A parabolic quantum dot with Rashba coupling in a magnetic field

An electron in the continuum plane has H = ½π² + 2r² + 2(σ_xπ_y − σ_yπ_x) + ½σ_z, with π = p + 1.5(−y, x) for a field B = 3, Pauli matrices σ and ħ = m = e = 1. Enclose E, the lowest level with J = L_z + σ_z/2 = −3/2.

Bounds, including intermediate ones, are rounded outwards (lower ones down, upper ones up). Relative gaps and percentages come from the printed numbers.

The Fock–Darwin frequencies are Ω = √(4 + 2.25) = 2.5 and Ω ± B/2 = 4 and 1. With n₊ and n₋ circular quanta, L_z = n₊ − n₋ and the energy is 2.5 + 4n₊ + n₋ + ½σ_z. The coupling raises n₊ while turning ↑ to ↓, with the squared element (2·4)²(n₊ + 1)/2.5 = 25.6(n₊ + 1), and raises n₋ while turning ↓ to ↑, with 1.6(n₋ + 1). The sector is a chain with energies aᵢ and bonds bᵢ from i to i + 1:
i | n₊, n₋, spin | aᵢ | bᵢ²
0 | 0, 1, ↓ | 3 | 3.2
1 | 0, 2, ↑ | 5 | 25.6
2 | 1, 2, ↓ | 8 | 4.8
3 | 1, 3, ↑ | 10 | 51.2
4 | 2, 3, ↓ | 13 | 6.4
5 | 2, 4, ↑ | 15 | 76.8
6 | 3, 4, ↓ | 18 | 8
7 | 3, 5, ↑ | 20 | 102.4
8 | 4, 5, ↓ | 23 | 9.6
9 | 4, 6, ↑ | 25 | 128

Read as a gauge field, the coupling costs 4, and the diamagnetic inequality gives H ≥ 2 − 4 − 0.5 = −2.5. Completing a square on each mode instead leaves 2.5 + 0.5 − 6.4 for ↑ and 2.5 − 0.5 − 1.6 for ↓, so H ≥ −3.4.

Cutting the chain gives upper bounds. For lower bounds, Cauchy–Schwarz trades each bond b of the tail for shifts −w and −b²/w of its two sites. If the tail then stays above ε, there are at most as many levels below ε as negative pivots dᵢ = aᵢ − ε − bᵢ²/dᵢ₊₁.

Keep 4 sites, with w alternating between 5.2 and 0.68 from b₃ on. Site 4 becomes 13 − 0.68 − 51.2/5.2 ≥ 2.47, and site 5 becomes 15 − 5.2 − 6.4/0.68 ≥ 0.38. Every two sites these rise by 0.077 and 2.6. At ε = 0.13:
  d₃ = 9.87 − 5.2 ≈ 4.67
  d₂ = 7.87 − 4.8/4.67 ≈ 6.8422
  d₁ = 4.87 − 25.6/6.8422 ≈ 1.1285
  d₀ = 2.87 − 3.2/1.1285 ≈ 0.034
With no negative pivots, E ≥ 0.13. The plain cut at ε = 0.29 has
  d₃ = 9.71
  d₂ = 7.71 − 4.8/9.71 ≈ 7.2157
  d₁ = 4.71 − 25.6/7.2157 ≈ 1.1622
  d₀ = 2.71 − 3.2/1.1622 ≈ −0.043
With one negative pivot, E ≤ 0.29.

Keep 8 sites, with w alternating between 5.2 and 0.49 from b₇ on. Site 8 becomes 23 − 0.49 − 102.4/5.2 ≥ 2.817692, and site 9 becomes 25 − 5.2 − 9.6/0.49 ≥ 0.208163. Every two sites these rise by 0.077 and 1.7. At ε = 0.185170:
  d₇ = 19.81483 − 5.2 ≈ 14.6148
  d₆ = 17.81483 − 8/14.6148 ≈ 17.26744
  d₅ = 14.81483 − 76.8/17.26744 ≈ 10.367153
  d₄ = 12.81483 − 6.4/10.367153 ≈ 12.197496
  d₃ = 9.81483 − 51.2/12.197496 ≈ 5.617247
  d₂ = 7.81483 − 4.8/5.617247 ≈ 6.9603189
  d₁ = 4.81483 − 25.6/6.9603189 ≈ 1.1368376
  d₀ = 2.81483 − 3.2/1.1368376 ≈ 0.0000040
With no negative pivots, E ≥ 0.185170. The plain cut at ε = 0.185201 has
  d₇ = 19.814799
  d₆ = 17.814799 − 8/19.814799 ≈ 17.41106036
  d₅ = 14.814799 − 76.8/17.41106036 ≈ 10.40380975
  d₄ = 12.814799 − 6.4/10.40380975 ≈ 12.199639731
  d₃ = 9.814799 − 51.2/12.199639731 ≈ 5.617953755
  d₂ = 7.814799 − 4.8/5.617953755 ≈ 6.960395384
  d₁ = 4.814799 − 25.6/6.960395384 ≈ 1.136847018
  d₀ = 2.814799 − 3.2/1.136847018 ≈ −0.0000037
With one negative pivot, E ≤ 0.185201.

In exact arithmetic, with gaps relative to the oscillator energy 2.5:
sites | first w | lower | upper | relative gap | seconds
1 | 4 | −1.1 | 3.1 | 1.7 | 0.03
2 | 5.2 | −1.1 | 2.0 | 1.2 | 0.04
3 | 1.1 | 0.11 | 0.41 | 0.12 | 0.04
4 | 5.2 | 0.13 | 0.29 | 0.064 | 0.04
5 | 0.67 | 0.1844 | 0.1929 | 0.0034 | 0.04
6 | 5.2 | 0.1845 | 0.1877 | 0.0013 | 0.03
8 | 5.2 | 0.185170 | 0.185201 | 1.2e-5 | 0.04
10 | 5.2 | 0.18517536 | 0.18517552 | 6.4e-8 | 0.04

The eigenstate's weights on sites 0 to 7 are about 0.1977, 0.4896, 0.2587, 0.0394, 0.0135, 8.1e-4, 2.1e-4 and 7.1e-6 (uncertified). They give ⟨σ_z⟩ ≈ 0.060. Second-order perturbation theory from site 0 gives 3 − 3.2/2 ≈ 1.400, which is above the best upper bound by 49% of 2.5.

The lowest level at six values of J:
J | without the coupling | lower | upper
3/2 | 7 | 1.06748 | 1.06749
1/2 | 3 | −0.90793 | −0.90792
−1/2 | 2 | −0.42415 | −0.42414
−3/2 | 3 | 0.18517 | 0.18518
−5/2 | 4 | 0.85669 | 0.85670
−7/2 | 5 | 1.56736 | 1.56737
Of these, J = 1/2 is the lowest.